Quantum Max Cut on a polyhedron of 4 triangles and 8 quadrilaterals, with weights

On 12 qubits, hᵢⱼ = (1 − SWAPᵢⱼ)/2 projects on a singlet. Bound the top eigenvalue λ of Σ w hᵢⱼ over the 22 edges:
w = 3 on 1–4, 1–8, 2–3, 3–6, 5–10, 7–12, 9–12, 10–11
w = 2 on 2–7, 4–5, 5–6, 5–8, 6–7, 6–11, 7–8, 8–9
w = 1 on 1–2, 2–4, 3–4, 9–10, 9–11, 11–12

Bounds are rounded outwards (lower ones down, upper ones up). Percentages come from the printed bounds, and the share of λ that the matching achieves is rounded down.

Any state's score bounds λ from below. A maximum cut, {1,3,5,7,9,11} | {2,4,6,8,10,12}, misses 2–4, 9–11, and scores 44/2 as a product state. Singlets on the matching 1–8, 2–7, 3–6, 4–5, 9–12, 10–11 leave 1/4 on the other edges, and score 16 + 30/4 = 23.5.

From above, a star of d edges has Σh ≤ (d+1)/2, so the positive parts of 2⟨h⟩ − 1 form a fractional matching. Its dual, yᵢ + yⱼ ≥ w with y = 5/2 on {1,3}, 3/2 on {5,7,9,10,11,12} and 1/2 on {2,4,6,8}, gives λ ≤ (46 + 16)/2 = 31.

Squares of Hermitian operators are nonnegative, and expand by h² = h and {hᵢⱼ, hᵢₖ} = (hᵢⱼ + hᵢₖ − hⱼₖ)/2. Images are under the 4 symmetries generated by (1 3)(2 4)(5 7)(6 8)(9 11)(10 12) and (1 10 3 12)(2 9 4 11)(5 6 7 8).
  (10 − 2h₁,₂ − 7h₁,₄ − 5h₁,₈)² = 100 − 24h₁,₂ − 66.5h₁,₄ − 52.5h₁,₈ − 7h₂,₄ − 5h₂,₈ − 17.5h₄,₈, weight 29, 4 images
  (9 − h₁,₂ − 6h₂,₃ − 2h₂,₄ − 5h₂,₇)² = 81 − 10.5h₁,₂ − 48h₂,₃ − 20h₂,₄ − 42.5h₂,₇ − 3h₁,₃ − h₁,₄ − 2.5h₁,₇ − 6h₃,₄ − 15h₃,₇ − 5h₄,₇, weight 12, 4 images
  (3 − 2(h₁,₄ + h₄,₅))² = 9 − 6(h₁,₄ + h₄,₅) − 2h₁,₅, weight 22, 4 images
  (9 − 4(h₁,₈ + h₈,₉) − 3(h₅,₈ + h₇,₈))² = 81 − 36(h₁,₈ + h₈,₉) − 28.5(h₅,₈ + h₇,₈) − 6(h₁,₅ + h₁,₇ + h₅,₉ + h₇,₉) − 8h₁,₉ − 4.5h₅,₇, weight 31, 4 images
The weighted sum is ≥ 0, with constant 4×29×100 + 4×12×81 + 4×22×9 + 4×31×81 = 26324. Dropping non-edges, each coefficient of −h should reach 883w:
  1–2, 3–4, 9–10, 11–12: 29×24 + 12×10.5 + 12×6 = 894
  1–4, 2–3, 9–12, 10–11: 29×66.5 + 12×1 + 12×48 + 22×6 = 2648.5, short by 0.5 each
  1–8, 3–6, 5–10, 7–12: 29×52.5 + 31×36 = 2638.5, short by 10.5 each
  2–4, 9–11: 2×29×7 + 2×12×20 = 886
  2–7, 4–5, 6–11, 8–9: 12×42.5 + 22×6 + 31×36 = 1758, short by 8 each
  5–6, 5–8, 6–7, 7–8: 2×31×28.5 = 1767
Since h ≤ 1, λ ≤ (26324 + 76)/883 < 29.8981.

Diagonalization certifies 28.4193 ≤ λ ≤ 28.4194. Measured from the lower end, the stars are 9.1% off and these squares 5.2%. At level k of a hierarchy, a semidefinite program finds the best sum of squares of degree-k polynomials in Paulis or swaps:
  Pauli level 1 (18 moments): λ ≤ 43.0001, 51% off
  swap level 1 (402 moments, 0.1 s): λ ≤ 28.6933, 0.96% off
  Pauli level 2 (402 moments, 0.3 s): λ ≤ 28.5102, 0.32% off
  swap level 1 plus products of two edges (2375 moments, 13 s): λ ≤ 28.4194, <0.001% off

Uncertified ⟨h⟩ at swap level 1 (in brackets, the top eigenstate), for one edge of each symmetry class: 0.44 (0.43) on 1–2, 0.79 (0.80) on 1–4, 0.64 (0.63) on 1–8, 0.10 (0.09) on 2–4, 0.62 (0.59) on 2–7, 0.56 (0.58) on 5–6.

Total spin 6 scores 0. For each lower total spin S, the top eigenvalue, and its bound from swap level 1 with ⟨hS²⟩ = S(S+1)⟨h⟩ imposed:
  S = 5, irrep [11,1], dimension 12 − 1 = 11: x/2 ≈ 7.779, where x² − 18x + 38 = 0; bound 7.782
  S = 4, irrep [10,2], dimension 66 − 12 = 54: 14.393; bound 14.935
  S = 3, irrep [9,3], dimension 220 − 66 = 154: 19.767; bound 20.674
  S = 2, irrep [8,4], dimension 495 − 220 = 275: 24.032; bound 24.837
  S = 1, irrep [7,5], dimension 792 − 495 = 297: 26.947; bound 27.478
  S = 0, irrep [6,6], dimension 924 − 792 = 132: 28.419; bound 28.689
Only S = 0 has a bound reaching λ.

By the printed squares alone, the matching achieves 23.5/29.8981 ≥ 78.6% of λ.